A moment bootstrap for the pair-hopping model on the triangular bilayer at n = 3/2

Spin-½ electrons move on an infinite two-dimensional lattice with sites A and B in each cell. Each cell's bonds, with the far end's cell offset in brackets, are of two types:
  α: A–A(1,0), B–B(1,0), A–A(0,1), B–B(0,1), A–A(1,1), B–B(1,1), with t = 1, W = 2
  β (between the layers): A–B, with t = 0.5, W = 0.5
Each site has seven bonds.

  H = Σ_bonds [−t T_ij − W P_ij] + Σ_sites U d_i,

with T_ij = Σ_σ (c†_iσ c_jσ + h.c.), n_i = n_i↑ + n_i↓, d_i = n_i↑ n_i↓ and P_ij = c†_i↑ c†_i↓ c_j↓ c_j↑ + h.c. Here U = −2. There are n = 3/2 electrons per site, or 3 per cell, and e is the ground-state energy per site. Which families of operators raise the lower bound on e most?

Bounds on e are rounded outwards (lower ones down, upper ones up). Gaps and percentages come from the rounded bounds.

For any operators O_a, the matrix ⟨O_a† O_b⟩ is positive semidefinite. The expectation values (moments) of a ground state averaged over the symmetries of H obey this. So the least energy of all symmetric moments that do, and that have the given density, is a lower bound, which a sum of squares certifies. Sites are named by position, so B10 is site B of cell (1,0). The equation of motion
  [c↑(A11), H] = −[c↑(A00) + c↑(A01) + c↑(A10) + c↑(A12) + c↑(A21) + c↑(A22)] − 2 n↓(A11) c↑(A11) − 0.5 c↑(B11) − 2 c†↓(A11) [c↓(A00) c↑(A00) + c↓(A01) c↑(A01) + c↓(A10) c↑(A10) + c↓(A12) c↑(A12) + c↓(A21) c↑(A21) + c↓(A22) c↑(A22)] − 0.5 c†↓(A11) c↓(B11) c↑(B11)
suggests which O to try.

Positive density matrices on single bonds, kept throughout, give e ≥ −6.5338. At that optimum the amplitudes g = ⟨c†_i↑ c_j↑⟩ around a site have Σg² = 7 × 0.2183² ≈ 0.334, above Pauli's limit ⟨n↑⟩(1 − ⟨n↑⟩) = 0.750 × 0.250 ≈ 0.188. Operators are taken from windows: those of radius 0 to 2, counted in bonds, around the site A00 hold 1, 8 and 26 sites. Taking as O every c_i and c†_i in the largest window gives −5.8454. That optimum has Σg² = 7 × 0.1074² ≈ 0.081. The site is empty, spin up, spin down or doubly occupied with probabilities 0.238, 0.012, 0.012 and 0.738, for which Cauchy–Schwarz allows 0.012(√0.238 + √0.738)² ≈ 0.022, so no state has these moments. Adding b_iσ = (2n_i,−σ − 1)c_iσ gives −4.9776. With windows of radius 0, 1 and 2 this bound is −6.5338, −5.0894 and −4.9776.

Upper bounds come from trial states. Uncorrelated sites, filled at random so as to minimize just the on-site terms, have energy −1.5. A BCS state (on-site pair amplitudes up to 0.41) gives e ≤ −3.9617. Separate strips holding 5/7 of the bonds, in matrix-product states of bond dimension 50, give e ≤ −3.4990. A gap is the distance from a lower bound to −3.9617, relative to the energy −1.5 + 3.9617 = 2.4617 gained over the uncorrelated sites.

Each round now tries every remaining family and keeps the best. One-site operators fill the window of radius 2, and the others that of radius 1, which has 13 bonds. Here a pair i, j is a bond; l is two bonds from i; ñ_i = n_i − 1; S is the spin. Adjoints and all spin components are included. The 4-site ρ is the density matrix of the sites A00 B00 A01 A11. A ground state also has ⟨[H, O]⟩ = 0, which is tried for number-conserving O of low degree whose equation needs no new moments. Each entry is the rise of the rounded lower bound, in percent of the distance 1.0159 from −4.9776 to the upper bound, and 0 stands for anything under 0.05.
family | new moments at first | round 1 | round 2 | round 3 | round 4 | round 5 | round 6
{n_i, n_i², S_i, c†_i c_j} | 126 | 0 | 2.0 | 0.2 | 0 | 0.1 | kept
{c_i c_i, c_i c_j} | 46 | 0 | 26.4 | 0.1 | 0 | 0 | 0
ñ_i c_j | 90 | 0.6 | 38.8 | kept | kept | kept | kept
S_i c_j | 102 | 0 | 3.7 | 0.7 | 0.6 | kept | kept
c†_i c_j c_j | 90 | 2.8 | kept | kept | kept | kept | kept
ñ_i ñ_j | 12 | 0 | 0 | 0 | 0 | 0 | 0
{c†_i b_j, b†_i b_j} | 161 | 0 | 2.4 | 0 | 0 | 0 | 1.9
S_i b_j | 102 | 0.1 | 2.2 | 0.1 | 0.1 | 0.1 | 0.1
S_i c_l | 159 | 0 | 0.1 | 0 | 0 | 0 | 0
4-site ρ | 463 | 0 | 8.7 | 1.4 | kept | kept | kept
⟨[H, O]⟩ = 0 | 0 | no equations | no equations | no equations | 0 | 0 | 0.1
Once c†_i c_j c_j is in, the gain from ñ_i c_j grows from 0.6% to 38.8%. Once c†_i c_j c_j is in, the gain from {c_i c_i, c_i c_j} grows from 0% to 26.4%. Most of what {c_i c_i, c_i c_j} offered in round 2 is also supplied by ñ_i c_j. Most of what 4-site ρ offered in round 2 is also supplied by ñ_i c_j.

In the ladder each row adds to those above it. The last columns are some uncertified means at one optimum. Sums and limits use their unrounded values.
added | moments | largest matrix | seconds for this solve alone | lower bound | gap | d_i | T_ij on α | P_ij on α | T_ij on β | S_i·S_j on β | Σg² | its Cauchy–Schwarz limit
bonds only | 18 | 4 | <0.1 | −6.5338 | 104% | 0.686 | 0.873 | 0.372 | 0.873 | −0.096 | 0.334 | 0.102
c_i | 30 | 26 | <0.1 | −5.8454 | 77% | 0.738 | 0.430 | 0.476 | 0.430 | −0.018 | 0.081 | 0.022
b_i | 54 | 52 | <0.1 | −4.9776 | 41% | 0.729 | 0.205 | 0.458 | 0.160 | −0.006 | 0.017 | 0.037
c†_i c_j c_j | 144 | 78 | 0.4 | −4.9488 | 40% | 0.734 | 0.178 | 0.466 | 0.132 | −0.002 | 0.013 | 0.029
ñ_i c_j | 256 | 104 | 0.5 | −4.5543 | 24% | 0.729 | 0.200 | 0.397 | 0.127 | −0.004 | 0.016 | 0.038
4-site ρ | 675 | 104 | 2 | −4.5396 | 23% | 0.729 | 0.198 | 0.395 | 0.132 | −0.003 | 0.016 | 0.037
S_i c_j | 789 | 130 | 3 | −4.5339 | 23% | 0.729 | 0.196 | 0.395 | 0.131 | −0.002 | 0.015 | 0.037
{n_i, n_i², S_i, c†_i c_j} | 879 | 130 | 4 | −4.5327 | 23% | 0.729 | 0.197 | 0.395 | 0.132 | −0.002 | 0.016 | 0.037
{c†_i b_j, b†_i b_j} | 1142 | 157 | 8 | −4.5137 | 22% | 0.729 | 0.196 | 0.393 | 0.132 | −0.002 | 0.016 | 0.037
all the others at once | 1584 | 186 | 22 | −4.5110 | 22% | 0.730 | 0.194 | 0.393 | 0.122 | −0.001 | 0.015 | 0.036
A spin with seven neighbours has Σ_j S_i·S_j ≥ −2.25. In the row 'c_i', a site holds a spin with probability 0.024, which allows −0.054, yet the sum is −0.127. The later rows respect this to 0.01.

From the bound −4.5137 after round 6, leaving out c†_i c_j c_j costs 0.3197; ñ_i c_j costs 0.3058; c_i costs 0.0734; {n_i, n_i², S_i, c†_i c_j} costs 0.0202; {c†_i b_j, b†_i b_j} costs 0.0190; 4-site ρ costs 0.0137; S_i c_j costs 0.0096; b_i costs 0.0072.

The gap 0.5493 of the best bound splits among the terms of H by the difference of their uncertified means:
term | coefficient per site | mean in the bound | in the best trial state | part of the gap
d_i | −2 | 0.72979 | 0.73021 | −0.001
T_ij on α bonds | −3 | 0.19413 | 0.18256 | 0.035
P_ij on α bonds | −6 | 0.39330 | 0.33958 | 0.322
T_ij on β bonds | −0.25 | 0.12215 | 0.00000 | 0.031
P_ij on β bonds | −0.25 | 0.31456 | −0.33541 | 0.162

Result: −4.5110 ≤ e ≤ −3.9617, a gap of 22%.